Bounds on the spin states of a tetrahedron of two-orbital ions with five electrons

The cluster has eight orbitals and five electrons, with model parameters in eV:
- ions A, B, C and D: orbitals a and b at ε = 0, with a raised by 1; U = 2, J = 0.3
Each atom has Σ εᵢnᵢ + U Σ nᵢ↑nᵢ↓, plus Kanamori's (U − 5J/2)nᵢnⱼ − 2J Sᵢ·Sⱼ + J(c†ᵢ↑c†ᵢ↓cⱼ↓cⱼ↑ + h.c.) for each pair of its orbitals. The hopping −t Σσ (c†ᵢσ cⱼσ + h.c.) has t = 0.6 for A(a)–B(a), B(a)–C(a), C(a)–D(a), A(a)–D(a), A(a)–C(a) and B(a)–D(a); t = 0.3 for A(b)–B(b), B(b)–C(b), C(b)–D(b), A(b)–D(b), A(b)–C(b) and B(b)–D(b).

E(S) is this finite model's lowest energy with total spin S, measured from 1.96 eV, the rounded minimum without hopping. Which spin is lowest, and how much of the Hilbert space does a proof need?

Bounds are rounded outwards (lower ones down, upper ones up, after a tiny safety margin that can shift even round values). Unless stated otherwise, differences and percentages come from the printed numbers.

Write n(s) for an atom with n electrons and spin s. The atomic multiplets used below are
- A, B, C and D: 0(0) at 0; 1(1/2) at 0 and 1; 2(0) at 1.956, 2.7 and 4.044; 2(1) at 2.1; 3(1/2) at 5.5 and 6.5

Sort the states of spin S into classes by the multiplet on each atom, merging classes that differ by a symmetry of the bond pattern. If a state's parts have lengths xₖ, then ⟨H⟩ ≥ Σ fₖxₖ² − 2Σ τₖₗxₖxₗ, where fₖ is class k's atomic energy and τₖₗ, for l < k, is the norm of the hopping between two classes. So this comparison matrix's lowest eigenvalue bounds E(S) from below. H also conserves the parity of the electron count in each of {A(a), B(a), C(a), D(a)} and {A(b), B(b), C(b), D(b)}, so each parity sector can have its own matrix, and E(S) is at least the least of their bounds. Numerically a lowest state lies in (even, odd) for S = 1/2 and (odd, even) for S = 3/2. There the matrix has 26 classes for S = 1/2 and 16 classes for S = 3/2, of which the table lists the main ones. Hopping within a class lowers f by the amount shown.

class | A B C D | f | τ to earlier rows, S = 1/2 | τ to earlier rows, S = 3/2 | x² at the bound, S = 1/2 | true weight
1 | 2(1) 1(1/2) 1(1/2) 1(1/2) | 0.14 | no such state | 1.50 within | – | –
2 | 2(0) 1(1/2) 1(1/2) 1(1/2) | 0.74 | no such state | 1.16 to 1, 0.900 within | – | –
3 | 2(0) 1(1/2) 1(1/2) 1(1/2) | 0.996 | no such state | 0.469 to 1, 0.364 to 2, 0.600 within | – | –
4 | 2(1) 1(1/2) 1(1/2) 1(1/2) | 1.14 | 1.02 within | no such state | 0.298 | 0.399
5 | 2(0) 1(1/2) 1(1/2) 1(1/2) | 1.74 | 1.07 to 4, 0.750 within | no such state | 0.126 | 0.088
6 | 2(0) 1(1/2) 1(1/2) 1(1/2) | 1.996 | 0.696 to 4, 0.364 to 5, 0.319 within | no such state | 0.062 | 0.045
7 | 2(0) 1(1/2) 1(1/2) 1(1/2) | 2.084 | 1.26 to 4, 0.727 to 5, 0.0127 within | no such state | 0.042 | 0.068
8 | 2(1) 2(0) 1(1/2) 0(0) | 2.096 | no such state | 0.727 to 1, 1.12 to 3, 1.05 within | – | –
9 | 2(1) 1(1/2) 1(1/2) 1(1/2) | 2.14 | no such state | 0.174 to 3, 0.174 to 8, 1.02 within | – | –
10 | 2(1) 2(1) 1(1/2) 0(0) | 2.24 | 1.52 to 4, 1.11 within | no such state | 0.110 | 0.173
11 | 2(1) 2(0) 1(1/2) 0(0) | 2.84 | 1.01 to 4, 1.10 to 5, 0.600 to 10, 0.768 within | no such state | 0.092 | 0.043
12 | 2(1) 2(0) 1(1/2) 0(0) | 3.096 | 0.594 to 4, 1.10 to 6, 0.420 to 10, 0.210 to 11, 0.754 within | no such state | 0.050 | 0.036
13 | 3(1/2) 1(1/2) 1(1/2) 0(0) | 5.5 + 1 − 1.96 = 4.54 | 0.520 to 4, 0.300 to 5, 0.840 to 6, 0.520 to 10, 0.424 to 11, 0.890 to 12, 0.900 within | no such state | 0.055 | 0.029
14 | 3(1/2) 1(1/2) 1(1/2) 0(0) | 6.5 − 1.96 = 4.54 | 0.735 to 4, 0.424 to 5, 0.514 to 7, 1.35 to 10, 0.949 to 11, 0.600 within | no such state | 0.049 | 0.058
the rest | … | … | … | … | 0.116 | 0.061

With their entries unrounded, the whole matrices' lowest eigenvalues are at least −3.662 and −2.745. Next, keep all states below a cut in f. Alone they give an upper bound. Keeping their coupling to the rest, whose own block is replaced by floors from its comparison matrix, gives a lower bound. For S = 1/2 the cuts keep 52, 332, 864 and 996 of 1008 states. The last row is a verified diagonalization, and the others took 4.5 s in all.

method | E(1/2) | E(3/2)
classes by charge alone | ≥ −3.795 | ≥ −3.414
classes by multiplet | ≥ −3.662 | ≥ −3.156
classes by multiplet and parity | ≥ −3.662 | ≥ −3.156
cut at 1 eV | [−3.662, −1.646] | [−3.156, −1.671]
cut at 3 eV | [−3.411, −1.864] | [−2.495, −1.844]
cut at 6 eV | [−2.494, −2.444] | [−1.981, −1.980]
cut at 10 eV | [−2.492, −2.491] | [−1.981, −1.980]
all states | [−2.4912, −2.4911] | [−1.9804, −1.9803]

For S = 1/2 the multiplet bound in the sector shown misses the last row's upper end by 1.1709 eV, or 47% of |E(1/2)|, which measures the gain from hopping. Making the true state's couplings between classes all negative accounts for 1% of the unrounded slack; that part is interference around loops of classes. The ground state is a doublet, as the same diagonalization puts the spins not shown at or above −1.67 eV, and the quartet is 510.7 to 510.9 meV higher. Given its upper bound, the rows down to the cut at 6 eV already exclude the other spin shown.

With every hopping scaled, the bound by multiplet and parity and a Lanczos vector give these brackets.

factor | E(1/2) | E(3/2) | width/|E(1/2)|
0.25 | [−0.333, −0.267] | [−0.381, −0.296] | 25%
0.5 | [−1.058, −0.796] | [−1.072, −0.808] | 33%
1.5 | [−6.754, −4.845] | [−5.772, −3.672] | 39%
2 | [−9.937, −7.275] | [−8.431, −5.568] | 37%